Delsarte–Yudin and Cohn–Woo three-point bounds for 48 particles on the sphere S³ with the long-range repulsion −√r

N = 48 classical particles lie on the unit sphere in ℝ⁴, and r is the chord between two. The energy E sums −√r over all 1128 pairs, and E₀ is its minimum.

Bounds are rounded outwards (lower ones down, upper ones up). The percentages that pairs and triples leave or close come from the printed bounds.

With t = x·y = 1 − r²/2, a pair has f(t) = −(2 − 2t)^(1/4). The zonal polynomials of S³ are P₁ = t, P₂ = (4t² − 1)/3, P₃ = 2t³ − t, P₄ = (16t⁴ − 12t² + 1)/5, P₅ = (16t⁵ − 16t³ + 3t)/3, P₆ = (64t⁶ − 80t⁴ + 24t² − 1)/7, P₇ = 16t⁷ − 24t⁵ + 10t³ − t, … By the addition theorem, each structure factor S_k = 1 + (1/24) Σ_pairs P_k(t) is a sum of squares. For h = Σ c_k P_k,
E = 1152 c₀ − 24 h(1) + Σ_pairs (f − h) + 24 Σ_(k≥1) c_k S_k,
so E₀ ≥ 1152 c₀ − 24 h(1) if h ≤ f and c₁, c₂, … ≥ 0.

Where should h touch f? The uniform moments are ⟨t^j⟩ = 0, 1/4, 0, 1/8, 0, 5/64, 0, 7/128, … If S₁ to S_m vanished, a particle's 47 partners would have Σ t^j = 48⟨t^j⟩ − 1 = −1, 11, −1, 5, −1, 11/4, −1, 13/8, … up to j = m. Rule m, the Gauss or Radau quadrature for these sums, puts w partners at each root t of a polynomial. As f's derivatives are nonnegative, its Hermite interpolant there is an h ≤ f. Each has c_k ≥ 0, and proves E₀ ≥ 24 Σ w f. The last column is the rule's own 1 + Σ w P_(m+1)(t), which no real configuration can make negative. All entries are calculated from the unrounded t and w.
m | polynomial | t (w) | f(t) | lower bound | S_(m+1)
1 | 47t + 1 | −0.021 (47) | −1.195 | −1348.6 | −15
2 | (t + 1)(23t − 5) | −1 (9.21), 5/23 (37.79) | −1.414, −1.119 | −1327.1 | −16
3 | 43t² + 3t − 10 | −0.518 (22.84), 0.449 (24.16) | −1.320, −1.025 | −1317.81 | −7.6
4 | (t + 1)(30t² − 7t − 5) | −1 (3.19), −0.308 (25.35), 0.541 (18.46) | −1.414, −1.272, −0.9787 | −1315.59 | −7.5
5 | 34t³ + 6t² − 15t − 1 | −0.727 (10.85), −0.066 (22.57), 0.617 (13.58) | −1.363, −1.208, −0.9358 | −1314.498 | −3.6
6 | (t + 1)(56t³ − 6t² − 21t + 1) | −1 (1.35), −0.585 (13.87), 0.047 (20.13), 0.645 (11.65) | −1.414, −1.334, −1.175, −0.9177 | −1314.236 | −2.1
7 | 72t⁴ + 40t³ − 39t² − 15t + 2 | −0.860 (4.34), −0.459 (13.81), 0.107 (17.98), 0.656 (10.88) | −1.389, −1.307, −1.156, −0.9108 | −1314.1732 | 2.1
At m = 8, the rule has a root outside (−1, 1). Rule 7 has S₉ = 5.9, S₁₀ = −0.61, S₁₁ = −2.1, S₁₂ = 1.7, S₁₃ = 0.72. Imposing S_k ≥ 0 up to k = 24 gives −1314.1614.

For an explicit h of degree 7, round the nodes to −0.85, −0.85, −0.45, −0.45, 0.1, 0.1, 0.65, 0.65 (doubled where h is tangent). Calculated unrounded and shown to 7 decimals, f's divided differences are
order 0: −1.3869169, −1.3869169, −1.3049669, −1.3049669, −1.1582922, −1.1582922, −0.9146912, −0.9146912
order 1: 0.1874212, 0.2048749, 0.2249943, 0.2666813, 0.3217478, 0.4429108, 0.6533509
order 2: 0.0436343, 0.0502985, 0.0757946, 0.1001209, 0.2202964, 0.3826182
order 3: 0.0166606, 0.026838, 0.0442297, 0.1092504, 0.2951306
order 4: 0.0107131, 0.0183071, 0.0591097, 0.168982
order 5: 0.0079937, 0.0272018, 0.0998839
order 6: 0.0128054, 0.0484547
order 7: 0.0237662
h = −1.3869169 + 0.1874212(t + 0.85) + 0.0436343(t + 0.85)² + 0.0166606(t + 0.85)²(t + 0.45) + 0.0107131(t + 0.85)²(t + 0.45)² + 0.0079937(t + 0.85)²(t + 0.45)²(t − 0.1) + 0.0128054(t + 0.85)²(t + 0.45)²(t − 0.1)² + 0.0237662(t + 0.85)²(t + 0.45)²(t − 0.1)²(t − 0.65)
= −1.1892198 + 0.2974966t + 0.1113574t² + 0.0599949t³ + 0.0381416t⁴ + 0.0478766t⁵ + 0.0543963t⁶ + 0.0237662t⁷
= −1.152363 + 0.3476543 P₁ + 0.1279211 P₂ + 0.0643335 P₃ + 0.0331678 P₄ + 0.0156611 P₅ + 0.0059496 P₆ + 0.0014854 P₇.
Here f − h = (t + 0.85)²(t + 0.45)²(t − 0.1)²(t − 0.65)² f⁽⁸⁾(ξ)/40320 ≥ 0, h(1) = −0.5561902 and E₀ ≥ −1314.174.

Could real particles follow rule 7? Call its shells A, B, C, D. The polynomials ℓ_a = Σ ℓ_ak P_k that are 1 on shell a and 0 on the others are 0.0745 − 0.3742 P₁ + 0.3881 P₂ − 0.8497 P₃, 0.3346 − 0.3399 P₁ + 0.2866 P₂ + 1.9745 P₃, 0.3099 − 0.0981 P₁ − 1.6547 P₂ − 1.6641 P₃, 0.281 + 0.8122 P₁ + 0.98 P₂ + 0.5393 P₃. Sums of their products would be uniform averages, so a pair in shell c, at t, would carry 48 Σ ℓ_ak ℓ_bk P_k(t)/n_k − ℓ_a(1)δ_bc − ℓ_b(1)δ_ac triangles with the other sides a and b, where n_k = 1, 4, 9, 16 counts harmonics. The table uses the unrounded t and ℓ, and takes each triangle on one of its sides.
ab on c | Gram determinant | count
AA on A | −2.491 | −0.025
AB on A | −1.369 | 0.09
AC on A | −0.332 | −0.149
AD on A | 0.061 | 3.42
BB on A | −0.523 | −0.353
BC on A | 0.123 | 7.046
BD on A | 0.137 | 7.023
CC on A | 0.217 | 10.619
CD on A | −0.303 | 0.465
DD on A | −1.34 | −0.033
BB on B | 0.175 | 3.311
BC on B | 0.613 | 5.416
BD on B | 0.425 | 4.19
CC on B | 0.756 | 5.995
CD on B | 0.283 | 4.359
DD on B | −0.466 | 0.12
CC on C | 0.968 | 5.322
CD on C | 0.562 | 4.497
DD on C | 0.22 | 2.919
DD on D | 0.274 | 4.909
The count is negative for AA on A, AC on A, BB on A and DD on A. The count is positive, although a negative determinant forbids the triangle, for AB on A, CD on A and DD on B.

For three distinct particles x, y, z let u = x·y, v = x·z, p = y·z − uv and q = (1 − u²)(1 − v²). The zonal polynomials of the azimuths about x become Q₀ = 1, Q₁ = p, Q₂ = (3p² − q)/2, Q₃ = (5p³ − 3pq)/2, Q₄ = (35p⁴ − 30p²q + 3q²)/8, Q₅ = (63p⁵ − 70p³q + 15pq²)/8, … Averaged over triples, M_k[i, j] = 46⟨u^i v^j Q_k⟩ + ⟨u^(i+j) (1 − u²)^k⟩ is positive semidefinite, by the same addition theorem, and the Gram determinant requires q ≥ p². A semidefinite program adds this up to total degree D, and interval arithmetic verifies its bound.
D | moments | nearest shells t (w) with w > 0.06, uncertified | lower bound | seconds
14 | 146 | …, −0.55 (5.1), −0.47 (6.4), −0.11 (7.6), 0.17 (13.2), 0.66 (10.6) | −1314.1613 | 4.7
16 | 203 | …, −0.12 (6.8), 0.15 (13.4), 0.37 (0.6), 0.66 (10.3), 0.72 (0.2) | −1314.1581 | 8.1

The best of 1000 numerical descents has, numerically, the same distances around every particle. Its pairs lie at t = −1 (×24), −0.707 (×48), −0.683 (×96), −0.612 (×96), −0.354 (×96), −0.183 (×96), 0 (×240), 0.183 (×96), 0.354 (×96), 0.612 (×96), 0.683 (×96), 0.707 (×48), where f = −1.414, −1.359, −1.355, −1.340, −1.283, −1.240, −1.189, −1.131, −1.066, −0.9383, −0.8923, −0.8749 (at the unrounded t). Its verified energy gives −1314.1581 ≤ E₀ ≤ −1314.1200. Random positions average −1297.90, so the correlation energy (the amount that the upper bound saves) is 16.22. Pairs alone leave 0.26% of the correlation energy. Triples close 0.2% of that at D = 14 and 8.0% at D = 16, leaving 0.23%.

At D = 16 the gain over pairs (uncertified) falls to 91% without M₀, 26% without M₁, 33% without M₂, 35% without M₃ and 94% without M₅. It stays above 95% without any one of q ≥ p² and M₄. These tests don't cover the other constraints. S₁ to S₁₀ are 0, 0, 0, 0, 0, 0.0018, 0, 2.9, 3.9, 0 in the relaxed optimum (where 0 means under 10⁻⁴) and 0, 0, 0, 0, 0, 0, 0, 4.7, 0, 2.2 in the trial. On the trial, the certificate's slack comes from penalized triangles (66%), the S_k (33%) and smaller terms (1%). No pair's slack can exceed the gap, so interval bounds on it show that a ground state has every r ≥ 0.23.